The vorticity at which a superconducting disc nucleates in a non-uniform field

The linearized Ginzburg–Landau operator H = (−i∇ − A)² − 6r² acts on the continuum disc r < 1, with ∂ψ/∂r = 0 at r = 1. The field is B = 4 − 16r², so A_φ = 2r − 4r³. Which angular factor e^(imφ) has the lowest level E, and what is E?

Bounds, including those on the potential, are rounded outwards (lower ones down, upper ones up). Gaps come from the printed numbers.

The enclosed flux is Φ = 2r² − 4r⁴ quanta, and sector m has the potential (m − Φ)²/r² − 6r². Since −2 ≤ Φ ≤ 0.25, any m < −2 or m > 1 has a higher potential everywhere than the nearer of those two, and can't be lowest. Put x = r² and write the radial function as r^|m| f(x). For f > 0 obeying the boundary conditions, a sector's lowest level lies within the range of Hf/f (Barta). When its numerator and denominator are expanded in x^j(1 − x)^(n − j), with n the larger degree, Hf/f is a weighted mean of the ratios of their coefficients. Numerical solutions suggest separating the sectors at −1.3.

The potential alone exceeds −1.1 for m = 1.

m = 0: Hf = −4x f″ − 4f′ − (2x + 16x² − 16x³)f, with f′(1) = 0.
  f = 2 + 2x − 2x³ + x⁴, f′ = 2 − 6x² + 4x³,
  Hf/f = (−8 − 4x + 36x² − 64x³ + 36x⁴ + 30x⁵ − 48x⁶ + 16x⁷)/(2 + 2x − 2x³ + x⁴).
The ratios are −8/2 ≈ −4.00, −60/16 ≈ −3.75, −156/54 ≈ −2.89, −224/98 ≈ −2.29, −220/103 ≈ −2.14, −114/63 ≈ −1.81, −36/21 ≈ −1.71, −6/3 ≈ −2.00, all below −1.3.

m = −2: Hf = −4x f″ − 12f′ + (8 − 18x − 16x² + 16x³)f, with f′(1) = −f(1).
  f = 2 − x, f′ = −1,
  Hf/f = (28 − 44x − 14x² + 48x³ − 16x⁴)/(2 − x).
The ratios are 28/2 ≈ 14.00, 68/7 ≈ 9.71, 22/9 ≈ 2.44, 0/5 ≈ 0.00, 2/1 ≈ 2.00, all above −1.3.

m = −1: Hf = −4x f″ − 8f′ + (4 − 10x − 16x² + 16x³)f, with f′(1) = −½f(1).
  f = 4 + 2x − x² − 2x³ + x⁴, f′ = 2 − 2x − 6x² + 4x³,
  Hf/f = (−8x + 8x² − 46x³ + 72x⁴ + 6x⁵ − 48x⁶ + 16x⁷)/(4 + 2x − x² − 2x³ + x⁴).
The ratios are 0/4 ≈ 0.00, −8/30 ≈ −0.27, −40/95 ≈ −0.42, −126/163 ≈ −0.77, −192/163 ≈ −1.18, −94/95 ≈ −0.99, −12/30 ≈ −0.40, 0/4 ≈ 0.00, all above −1.3.

So the ground state has m = 0. Polynomials fitted to flatten Hf/f about the numerical energies, checked exactly, for it and for m = −1, which lies about 1.85 higher:
degree | E ≥ | E ≤ | m = −1 level ≥ | ≤ | E's gap/splitting | seconds
3 | −3.0 | −1.7 | −1.3 | 0.3 | 0.70 | 0.02
4 | −2.445 | −2.395 | −0.64 | −0.51 | 0.027 | 0.009
6 | −2.4222 | −2.4189 | −0.5761 | −0.5716 | 0.0018 | 0.02
8 | −2.420576 | −2.420544 | −0.573935 | −0.573862 | 1.7e-5 | 0.03
11 | −2.42056003 | −2.42055970 | −0.57389805 | −0.57389769 | 1.8e-7 | 0.04

The candidate sectors' lowest levels are about 3.179 (m = −2), −0.574 (m = −1), −2.421 (m = 0) and 1.425 (m = 1).

The lowest sector as B is scaled:
factor | m | lower | upper
0.3 | 0 | −3.1072 | −3.1071
0.55 | 0 | −2.9435 | −2.9434
0.85 | 0 | −2.6260 | −2.6259
1 | 0 | −2.4206 | −2.4205
1.1 | 0 | −2.2675 | −2.2674